A moment hierarchy for spins 1 on a polyhedron of 6 triangles, 6 quadrilaterals and 6 hexagons

All 23 sites have spin s = 1. H = Σ J Sᵢ·Sⱼ over 39 bonds:
J = 1 on the path 1–2–…–23, 1–14, 1–16, 2–21, 3–6, 4–11, 4–13, 5–8, 6–8, 7–22, 9–22, 10–17, 12–14, 12–15, 16–19, 18–20, 18–23, 20–23
It has 9.4×10¹⁰ states and 6 site symmetries. Enclose its ground-state energy E₀.

Bounds are rounded outwards (lower ones down, upper ones up). Gaps and percentages come from the printed bounds.

Luttinger–Tisza. As a matrix, J + diag(μ) ⪰ 0 for μ = 3 on {1,2,3,5,7,9,10,11,13,15,17,19,21,23}, 4 on {4,16,22} and 2 on {6,8,12,14,18,20}. Then H + ½Σ μSᵢ² is a sum of squares, and E₀ ≥ −½Σ μ s(s+1) = −½(14×3×2 + 3×4×2 + 6×2×2) ≥ −66.000. With s² instead, unentangled states have ⟨H⟩ ≥ −33.000.

Or split H into solvable pieces and their symmetry images, and add up the minima. S(A) sums the spins on the sites A:
  S₄·S(3,5,11,13) ≥ −1×(4 + 1) = −5; likewise S₁₆·S(1,15,17,19) and S₂₂·S(7,9,21,23)
  0.5 S₂·S(1,3,21) ≥ −0.5×1×(3 + 1) = −2; likewise S₁₀·S(9,11,17)
  0.5 S₆·S(3,5,7) ≥ −0.5×1×(3 + 1) = −2 [6 images]
  0.5 S₁·S(2,14) ≥ −0.5×1×(2 + 1) = −1.5; likewise S₃·S(2,6), S₉·S(8,10), S₁₁·S(10,12), S₁₇·S(10,18) and S₂₁·S(2,20)
  0.25 S(5,6,8)² ≥ 0; likewise S(6,7,8)², S(12,13,14)², S(12,14,15)², S(18,19,20)² and S(18,20,23)²
Pairs in several pieces get their full J: 2×0.5 = 1 on 1–2, 1–14, 5–6, 5–8, 6–8 (and pairs equivalent by symmetry). Subtract the squares' s(s+1) terms, 4.5×2 = 9. So E₀ ≥ −3×5 − 2×2 − 6×2 − 6×1.5 − 9 = −49. Luttinger–Tisza's optimum would make S₄·S(3,5,11,13) ≈ −8.0, below its minimum.

Singlets on 2–21, 3–6, 4–13, 5–8, 7–22, 9–10, 11–12, 14–15, 16–17, 18–23, 19–20 give E₀ ≤ −11×2 = −22.

Matrix-product states of spin 1 keeping 10, 30, 100 and 300 multiplets (32 s) certify E₀ ≤ −40.714, −41.441, −41.593 and −41.607. From below, minimize ⟨H⟩ over moments that obey ⟨O†O⟩ ≥ 0 for O in a growing span of operators, and two commutator conditions that any ground state meets. Quadratics are Sᵢ·Sⱼ, Sᵢ×Sⱼ and the symmetric traceless tensors SᵢᵃSⱼᵇ (also with i = j). Gaps are relative to the best trial energy, −41.607:
  the identity and the 23 spins, which is Luttinger–Tisza with the best μ (48 moments, <0.1 s): E₀ ≥ −66.000, gap 59%
  + quadratics on the 39 bonds (589 moments, 0.4 s): E₀ ≥ −42.986, gap 3.3%
  + ⟨[H, Sᵢ·Sⱼ×Sₖ]⟩ = 0 on connected sites, where it needs no new moments (589 moments, 0.2 s): no gain at this precision
  + ⟨[O†, [H, O]]⟩ ≥ 0 on bonds (602 moments, 0.4 s): no gain at this precision
So −1.8690 ≤ E₀/23 ≤ −1.8090. Entanglement gains at least −33 + 41.607 = 8.607, and the enclosure's width, 1.379, is 16% of that.

The quadratics gain 23.014 in reaching −42.986. That bound falls to −45.563 (11% of the gain lost) without Sᵢ·Sⱼ, falls to −57.280 (62% of the gain lost) without Sᵢ×Sⱼ and barely changes without the tensors.

Uncertified mean ⟨Sᵢ·Sⱼ⟩ in the last relaxation (trial state in brackets), for 57 of the 253 pairs:
  distance 1: −1.255 (−1.213) on 6 pairs like 1–2, −1.373 (−1.326) on 6 pairs like 1–14, −1.186 (−1.157) on 6 pairs like 1–16, −1.220 (−1.174) on 6 pairs like 4–5, −1.276 (−1.276) on 6 pairs like 5–6, −1.215 (−1.202) on 6 pairs like 5–8, 0.720 (0.828) on 3 pairs like 6–8
  distance 2: 0.891 (0.798) on 6 pairs like 1–3
  distance 3: −0.813 (−0.763) on 6 pairs like 1–4
  distance 4: 0.807 (0.710) on 6 pairs like 1–5
The pieces' gap of 18% arises as the trial state's unrounded correlations give S₄·S(3,5,11,13) ≈ −4.66 against −5, 0.5 S₂·S(1,3,21) ≈ −1.82 against −2, 0.5 S₆·S(3,5,7) ≈ −1.90 against −2, 0.5 S₁·S(2,14) ≈ −1.27 against −1.5 and 0.25 S(5,6,8)² ≈ 0.67 against 0.

With ⟨H⟩ at most the trial energy, quadratics and commutators certify that in any ground state ⟨Sᵢ·Sⱼ⟩, averaged over the 3 pairs like 6–8, is in [−0.589, 1], which leaves its sign open. Likewise S(S+1) ≤ 43, so the total spin is at most 6.